Four strictly correlated electrons in a harmonic wire

On a continuous line, ρ is the density of oscillator levels of unit length, occupied by 2 in n = 0, 1 in n = 1 and 1 in n = 3. Pairs at distance d repel with w = 1/d. V is the least mean repulsion of any plan, a joint distribution of the four positions with density ρ.

Bounds on the repulsion are rounded outwards (lower ones down, upper ones up), but the terms of a sum to the nearest. Gaps come from the printed numbers.

Let N(x) be the mean number to the left of x. For falling, convex w, Seidl's plan is optimal (Colombo, De Pascale and Di Marino): draw t uniformly from (0, 1), and put the electrons where N(x) = t, t + 1, t + 2 and t + 3. It keeps the count in every interval as steady as whole numbers allow. Here the electrons' territories meet at x = −0.81, 0.00 and 0.81.

To bound its energy, cut t into K equal slices. Since w is convex, a pair's mean repulsion in a slice is at least w at its mean distance (Jensen), and at most the chord of w there, drawn across all distances that the positions' ranges allow (w at the least, if they are unbounded). For K = 5, with the chords from unrounded positions:
t | ranges of the positions | mean positions | repulsion ≥ | ≤
0 to 0.2 | −∞ to −2.10, −0.81 to −0.64, 0.00 to 0.17, 0.81 to 1.00 | −2.46, −0.72, 0.09, 0.90 | 0.575 + 0.392 + 0.298 + 1.235 + 0.617 + 1.235 ≥ 4.35 | 4.81
0.2 to 0.4 | −2.10 to −1.67, −0.64 to −0.49, 0.17 to 0.34, 1.00 to 1.27 | −1.880, −0.567, 0.258, 1.126 | 0.762 + 0.468 + 0.333 + 1.212 + 0.591 + 1.152 ≥ 4.51 | 4.71
0.4 to 0.6 | −1.67 to −1.27, −0.49 to −0.34, 0.34 to 0.49, 1.27 to 1.67 | −1.46, −0.42, 0.42, 1.46 | 0.9615 + 0.5319 + 0.3425 + 1.1905 + 0.5319 + 0.9615 ≥ 4.51 | 4.73
0.6 to 0.8 | −1.27 to −1.00, −0.34 to −0.17, 0.49 to 0.64, 1.67 to 2.10 | −1.126, −0.258, 0.567, 1.880 | 1.152 + 0.591 + 0.333 + 1.212 + 0.468 + 0.762 ≥ 4.51 | 4.71
0.8 to 1 | −1.00 to −0.81, −0.17 to 0.00, 0.64 to 0.81, 2.10 to ∞ | −0.90, −0.09, 0.72, 2.46 | 1.235 + 0.617 + 0.298 + 1.235 + 0.392 + 0.575 ≥ 4.35 | 4.81

Averaging over the slices, with the last upper bound standing for V in gap/V:
K | V ≥ | V ≤ | gap/V | time
1 | 4.28 | no bound | – | 0.01 s
2 | 4.41 | 6.64 | 50% | 0.02 s
5 | 4.446 | 4.754 | 6.9% | 0.04 s
20 | 4.4610 | 4.4855 | 0.55% | 0.2 s
100 | 4.46202 | 4.46400 | 0.044% | 0.9 s
500 | 4.462111 | 4.462338 | 0.0051% | 4 s

The dual certificate is the Kantorovich potential u, whose slope at x is the leftward force from the other electrons when one is at x. With u(−∞) = 0, uncertified and from unrounded positions:
x | ρ | N(x) | the others | u′ | u
−3 | 0.048 | 0.011 | −0.8, 0.0, 0.8 | 0.38 | 1.05
−2.5 | 0.22 | 0.071 | −0.7, 0.1, 0.9 | 0.57 | 1.29
−2 | 0.45 | 0.244 | −0.6, 0.2, 1.0 | 0.83 | 1.63
−1.5 | 0.49 | 0.480 | −0.4, 0.4, 1.4 | 1.27 | 2.14
−1 | 0.90 | 0.799 | −0.2, 0.6, 2.1 | 1.95 | 2.95
−0.5 | 1.3 | 1.389 | −1.7, 0.3, 1.3 | 1.07 | 3.77
0.5 | 1.3 | 2.611 | −1.3, −0.3, 1.7 | −1.07 | 3.77
1 | 0.90 | 3.201 | −2.1, −0.6, 0.2 | −1.95 | 2.95
1.5 | 0.49 | 3.520 | −1.4, −0.4, 0.4 | −1.27 | 2.14
2 | 0.45 | 3.756 | −1.0, −0.2, 0.6 | −0.83 | 1.63
2.5 | 0.22 | 3.929 | −0.9, −0.1, 0.7 | −0.57 | 1.29
3 | 0.048 | 3.989 | −0.8, 0.0, 0.8 | −0.38 | 1.05